Bounds on the charge gap of a 10-site piece of the triangular lattice in the Hubbard model

The sites, with one orbital each, lie on a triangular grid:

 1   2   3   4
   5       6
 7   8   9  10

The 14 nearest-neighbour bonds are 1–2–3–4, 7–8–9–10, 1–5, 2–5, 3–6, 4–6, 5–7, 5–8, 6–9 and 6–10. The Hamiltonian is H = −t Σ hᵢⱼ + U Σ nᵢ↑nᵢ↓, where hᵢⱼ = Σσ (c†ᵢσ cⱼσ + h.c.) hops along a bond. Here t = 1 and U = 8, so energies are in units of t.

E(N) is the lowest energy of this finite lattice model with N electrons and any spin. We bound Δ = E(11) + E(9) − 2E(10).

Bounds are rounded outwards (lower ones down, upper ones up). Differences and percentages come from the printed numbers.

The one-electron levels are −2.9354, −2.3028, −1.6180, −0.6180, 0.4626, 0.6180, 1.3028, 1.4728, 1.6180 and 2, so 10 free electrons close a shell below a gap of 0.1554. Site by site, the frontier orbitals are (0.31, −0.36, −0.36, 0.31, 0.22, 0.22, 0.31, −0.36, −0.36, 0.31) at 0.4626 and (0.43, −0.26, −0.26, 0.43, 0, 0, −0.43, 0.26, 0.26, −0.43) at 0.6180.

energy | N = 9 | N = 10 | N = 11 | second difference
free electrons | −14.4858 | −14.0232 | −13.4052 | 0.1554
least interaction energy | 0 | 0 | 8 | 8
best determinant found (upper bounds) | −4.375 | −2.517 | 3.841 | 4.500
Lanczos vector (upper bounds) | −6.225 | −3.595 | 2.420 | 3.385

The Lanczos vectors have spins 1/2, 0 and 1/2. To prove Δ > 0, lower bounds on E(9) and E(11) must add up to more than 2×(−3.595) = −7.190. For each N we minimize ⟨H⟩ over moments for which ⟨A†B⟩ is a positive semidefinite matrix and ⟨A†(Σnᵢ − N)⟩ = 0, averaging over the four permutations of the sites that preserve H, and verify the dual solution in interval arithmetic. For N = 9 and 11 every multiplet has a member with total Sᶻ = ½, so that is fixed too. Rung 0 draws A and B from 1, cᵢσ, nᵢ, nᵢ↑nᵢ↓, cᵢ↑cᵢ↓ and the spins Sᵢ, and each later rung adds a family, all together with adjoints, spin-rotated images and i ↔ j.

rung | added | most moments | seconds | E(9) ≥ | E(10) ≥ | E(11) ≥ | Δ ≥ | Δ ≤
0 | – | 183 | 0.2 | −14.486 | −13.873 | −5.324 | −12.620 | 23.941
1 | nᵢ↓cᵢ↑ on the 10 sites | 259 | 0.2 | −7.845 | −5.636 | 0.124 | −0.531 | 7.467
2 | Sᶻᵢcⱼ↑ + S⁻ᵢcⱼ↓ on the 14 bonds | 681 | 1.4 | −6.970 | −4.211 | 1.509 | 1.729 | 4.617
3 | Sᶻᵢcₖ↑ + S⁻ᵢcₖ↓ on the 16 pairs i, k two bonds apart | 1589 | 9.6 | −6.801 | −4.001 | 1.598 | 1.987 | 4.197
4 | Sᶻᵢ(nⱼ↓ − ½)cⱼ↑ + S⁻ᵢ(nⱼ↑ − ½)cⱼ↓ on the 14 bonds | 2560 | 31 | −6.575 | −3.855 | 1.852 | 2.467 | 3.905
5 | nᵢcⱼ↑ on the 14 bonds | 3803 | 79 | −6.531 | −3.838 | 1.924 | 2.583 | 3.871
6 | c†ᵢσ cⱼσ′ and cᵢσ cⱼσ′ on the 14 bonds | 4306 | 102 | −6.509 | −3.819 | 1.969 | 2.650 | 3.833
7 | Sᵢ×Sⱼ on the 14 bonds | 4495 | 113 | −6.504 | −3.811 | 1.970 | 2.656 | 3.817

Rung 2 is the first to prove Δ > 0. By the last, 10 electrons are favoured over both 9 and 11 for every chemical potential between −3.595 + 6.504 = 2.909 and 1.970 + 3.595 = 5.565. From rung 2 on, the interaction provably widens the free gap of 0.1554. Rung 3 shows that the determinants' 4.500 is too high. The last brackets on the three energies are 0.279, 0.216 and 0.450 wide, which makes that on Δ 1.161 wide, or 34% of the trial states' |Δ|.

Rung 4 gives these bounds when it is told less about the sector.

rung 4 with | E(9) ≥ | E(10) ≥ | E(11) ≥ | Δ ≥ | Δ ≤
no condition on Sᶻ | −6.595 | −3.855 | 1.833 | 2.428 | 3.905
only ⟨Σnᵢ⟩ = N | −6.596 | −3.855 | 1.833 | 2.427 | 3.905

These are some of the last rung's uncertified moments, with the symmetry-averaged trial states' in brackets.

moment | N = 9 | N = 10 | N = 11
⟨n₁⟩ | 0.929 (0.921) | 0.998 (0.992) | 1.084 (1.087)
⟨n₂⟩ | 0.895 (0.901) | 1.002 (1.008) | 1.116 (1.115)
⟨n₅⟩ | 0.853 (0.855) | 0.999 (0.999) | 1.100 (1.097)
Σ⟨nᵢ↑nᵢ↓⟩ | 0.375 (0.368) | 0.449 (0.416) | 1.324 (1.324)

Around other electron numbers, rung 4 gives:

N | E(N) ≥ | E(N) ≤ | Δ ≥ | trial Δ | Δ ≤
6 | −10.081 | −9.947 | – | – | –
7 | −9.652 | −9.500 | 0.181 | 0.448 | 0.752
8 | −8.738 | −8.605 | 0.983 | 1.485 | 1.751
9 | −6.575 | −6.225 | −0.143 | 0.250 | 0.950
10 | −3.855 | −3.595 | 2.467 | 3.385 | 3.905
11 | 1.852 | 2.420 | −0.187 | 0.443 | 1.579
12 | 8.508 | 8.878 | 0.058 | 1.035 | 1.775
13 | 15.962 | 16.371 | −0.284 | 0.196 | 1.014
14 | 23.950 | 24.060 | – | – | –